A four-state model of the valence population of P in AsP, bounded by hand

AsP has a bond of 2.00 Å, with z pointing from As to P. Take the Coulomb Hamiltonian Ĥ of 10 electrons (38 more are frozen) in 8 orbitals: 10σ² 11σ² 12σ² 5π⁴ of Hartree–Fock (RHF) in cc-pVTZ, and the 3 virtual combinations closest to the STO-3G space. A is the valence population of P, the number of electrons in its atomic orbitals. Atomic orbitals are the valence STO-3G functions, projected on the active orbitals and Löwdin-orthogonalized.

Keep only the RHF determinant Φ and the normalized parts 5π² → 6π² of ĤΦ, 5π → 6π of AΦ and 12σ 5π → 6π 13σ of ĤΦ. In that order, rounding defines a finite model. With rows separated by semicolons, the energy above Φ's, in 0.01 Eh, is
H = [0, 19, 0, 16; 19, 70, 1, 18; 0, 1, 43, 0; 16, 18, 0, 101],
and A = 4.9393 + 0.01B, with
B = [0, 0, 100, 0; 0, 3, 120, 0; 100, 120, 1, 50; 0, 0, 50, 3].
Enclose ⟨B⟩ in the lowest eigenvector ψ of H, whose eigenvalue is E₀. Bounds are rounded outwards.

The bounds on s² and 2sΔ, and the second proof's energy U, are rounded up before they are used. Widths and the percentage come from the printed numbers.

Without its first row and column, H has Gershgorin discs that start at 70 − 1 − 18 = 51, 43 − 1 = 42 and 101 − 18 = 83. By interlacing, its second eigenvalue is at least β = 42. The discs of B give −269 ≤ B ≤ 271. A trial vector with mean energy U and variance σ² is within an angle of ψ whose sine s obeys s² ≤ σ²/(σ² + (β − U)²). If B has mean b and variance Δ² in it, splitting ψ along and across it gives b − 2sΔ − s²(b + 269) ≤ ⟨B⟩ ≤ b + 2sΔ + s²(271 − b).

Φ itself has U = b = 0, σ² = 19² + 16² = 617 and Δ² = 100² = 10000. So s² ≤ 617/(617 + 42²) ≈ 0.260, 2sΔ ≤ 102, and ⟨B⟩ lies in [−172, 173].

First-order perturbation theory gives (1, −19/70, 0/43, −16/101), and 20 times that rounds to v = (20, −5, 0, −3). Then v·v = 434, Hv = (−143, −24, −5, −73) and Bv = (0, −15, 1250, −9), so U = −2521/434 ≈ −5.8088, σ² = 26379/434 − U² ≈ 27.039, b = 102/434 ≈ 0.235 and Δ² = 1562806/434 − b² ≈ 3601. So s² ≤ 27.039/(27.039 + 47.809²) ≈ 0.0117, 2sΔ ≤ 13.0, and ⟨B⟩ lies in [−16, 17].

Correcting each entry but the first by its residual over H_ii − U gives (20, −5 + 53/75.8, 5/48.8, −3 + 90.4/106.8), and 5 times that rounds to v = (100, −22, 1, −11). Then v·v = 10606, Hv = (−594, 163, 21, 93) and Bv = (100, 54, 6811, 17), so U = −63988/10606 ≈ −6.033189, σ² = 388495/10606 − U² ≈ 0.23037, b = 15436/10606 ≈ 1.455 and Δ² = 46402926/10606 − b² ≈ 4373. So s² ≤ 0.23037/(0.23037 + 48.033²) ≈ 9.99×10⁻⁵, 2sΔ ≤ 1.33, and ⟨B⟩ lies in [0.0, 2.9].

A second proof needs no gap. If H + λB − L is positive, its mean in ψ gives λ⟨B⟩ ≥ L − E₀ ≥ L − U, with U = −6.0331 from the last v. Each L is just under the lowest eigenvalue of H + λB, found numerically, at the best of 12 round λ of each sign. For λ = 0.005 and L = −6.0345 that matrix is [6.0345, 19, 0.5, 16; 19, 76.0495, 1.6, 18; 0.5, 1.6, 49.0395, 0.25; 16, 18, 0.25, 107.0495]. Eliminating from the last row up, exactly but shown rounded, leaves [3.64308, 16.30966, 0.46263; 16.30966, 73.02286, 1.55796; 0.46263, 1.55796, 49.03892], then [3.63872, 16.29496; 16.29496, 72.97337], and finally 3.63872 − 16.29496²/72.97337 ≈ 5×10⁻⁵. All pivots are positive, so ⟨B⟩ ≥ (−6.0345 + 6.0331)/0.005 = −0.28.

For λ = −0.005 and L = −6.0421 that matrix is [6.0421, 19, −0.5, 16; 19, 76.0271, 0.4, 18; −0.5, 0.4, 49.0371, −0.25; 16, 18, −0.25, 107.0271]. Eliminating from the last row up, exactly but shown rounded, leaves [3.65018, 16.30909, −0.46263; 16.30909, 72.99983, 0.44205; −0.46263, 0.44205, 49.03652], then [3.64582, 16.31326; 16.31326, 72.99584], and finally 3.64582 − 16.31326²/72.99584 ≈ 0.0001. All pivots are positive, so ⟨B⟩ ≤ (−6.0421 + 6.0331)/(−0.005) = 1.8.

The second proof's interval is 1.4 times narrower than the first proof's best. Together they put ⟨B⟩ in [0, 1.8], and this model's ⟨A⟩ in [4.9393, 4.9573]. Diagonalization (uncertified) gives E₀ = −6.0360, a second eigenvalue of 43.0 against β = 42, and ⟨B⟩ = 0.756, of whose size the width is 238%. With all ¹A₁ states of these orbitals, ⟨A⟩ would be 4.942; the bounds cover neither the truncation nor the rounding.